Flux 0 or π in the attractive Hubbard model on the two-leg ladder

Spin-½ electrons move on an infinite one-dimensional lattice with sites A and B in each cell. Each cell's bonds, with the far end's cell offset in brackets, are of two types:
  α (legs): A–A(1), B–B(1), with t = 1
  β (rungs): A–B, with t = 2
Each site has three bonds.

  H = −Σ_bonds t T_ij + Σ_sites U d_i,

with T_ij = Σ_σ (c†_iσ c_jσ + h.c.), n_i = n_i↑ + n_i↓ and d_i = n_i↑ n_i↓. Here U = −1. In a second model t has the opposite sign on A–A(1), in every cell. Which has the lower ground-state energy per site e, at n = 1/4, 1/2, 3/4, 1 and 5/4 electrons per site?

Bounds are rounded outwards (lower ones down, upper ones up). Gaps come from the printed numbers.

Only the product of signs around a ring matters. The mean diagonal element of the k-th power of the matrix −t_ij sums closed walks of k steps. For k = 2 to 6 it is 6, 0, 70, 0 and 924 in the first model, and 6, 0, 38, 0 and 252 in the second, so rings of four sites tell them apart.

Lower bounds come from Anderson's argument. In a symmetry-averaged state equivalent terms have equal means, so one cell of H − μ Σ n_i has the same mean as any cluster operator h with the same total coefficient for each type of term. That mean is at least the lowest level of h over all particle numbers. All sites are equivalent. In the second model the symmetries may change signs of c, so within a type a hopping on a reversed bond counts with a minus sign. The coefficients are optimized on the sites A0 B0 A1 B1, and then on A0 B0 A1 B1 A2 B2 A3 B3, there with T_ij and S_i·S_j allowed on further pairs (S_i the spin at i), in 4 s a point. Sites are named by position, so B1 is site B of cell 1. Upper bounds are from matrix-product states of bond dimension up to 56. The gap between the two is given relative to the energy that the upper bound gains over uncorrelated sites, filled at random so as to minimize just the on-site terms.

For the first model at n = 3/4, with sites numbered from 1 as listed, the coefficients on four sites, at μ = −0.514, round to
  h = −2(T_13 + T_24)/2 − 2(T_12 + T_34)/2 − 2(d_1 + d_2 + d_3 + d_4)/4 + 1.028(n_1 + n_2 + n_3 + n_4)/4.
With 0, 1, 2, … electrons the lowest levels are about 0.00, −1.74, −3.621, −3.49, −3.621, −3.48, −3.593, −1.70, 0.06. The proved minimum gives e ≥ [−3.6213 − 0.514 × 1.5]/2 ≥ −2.197.

For the second, the coefficients on four sites, at μ = −3.084, round to
  h = T_13 − T_24 − 2(T_12 + T_34)/2 − (d_1 + d_3)/2 − (d_2 + d_4)/2 + 3.084(n_1 + n_3)/2 + 3.084(n_2 + n_4)/2.
The levels are about 0.000, 0.13, −0.005, 0.12, −0.005, 2.70, 5.16, 7.88, 10.34. The proved minimum gives e ≥ [−0.0055 − 3.084 × 1.5]/2 ≥ −2.316.

The table's other lower bounds, including all those on 8 sites, come from separate certificates that are not shown. Unless stated otherwise, what follows uses the better lower bound in each row.
n | model | lower bound, 4 sites | lower bound, 8 sites | upper bound | uncorrelated sites | gap
1/4 | first | −1.034 | −1.018 | −0.967 | −0.125 | 6.1%
1/4 | second | −0.773 | −0.746 | −0.722 | −0.125 | 4.0%
1/2 | first | −2.068 | −1.776 | −1.703 | −0.250 | 5.0%
1/2 | second | −1.545 | −1.489 | −1.418 | −0.250 | 6.1%
3/4 | first | −2.197 | −2.151 | −2.099 | −0.375 | 3.0%
3/4 | second | −2.316 | −2.143 | −2.068 | −0.375 | 4.4%
1 | first | −2.325 | −2.281 | −2.270 | −0.500 | 0.62%
1 | second | −3.087 | −2.710 | −2.691 | −0.500 | 0.87%
5/4 | first | −2.447 | −2.401 | −2.349 | −0.625 | 3.0%
5/4 | second | −2.566 | −2.393 | −2.318 | −0.625 | 4.4%

The second energy minus the first lies, at
  n = 1/4: between −0.746 + 0.967 = 0.221 and −0.722 + 1.018 = 0.296, so the first model is lower.
  n = 1/2: between −1.489 + 1.703 = 0.214 and −1.418 + 1.776 = 0.358, so the first model is lower.
  n = 3/4: between −2.143 + 2.099 = −0.044 and −2.068 + 2.151 = 0.083, so these bounds do not decide. The trial energies differ by 0.031.
  n = 1: between −2.710 + 2.270 = −0.44 and −2.691 + 2.281 = −0.41, so the second model is lower.
  n = 5/4: between −2.393 + 2.349 = −0.044 and −2.318 + 2.401 = 0.083, so these bounds do not decide. The trial energies differ by 0.031.
The 4-site bounds already decide n = 1/4, 1/2 and 1. By continuity the two energies cross between n = 1/2 and 1.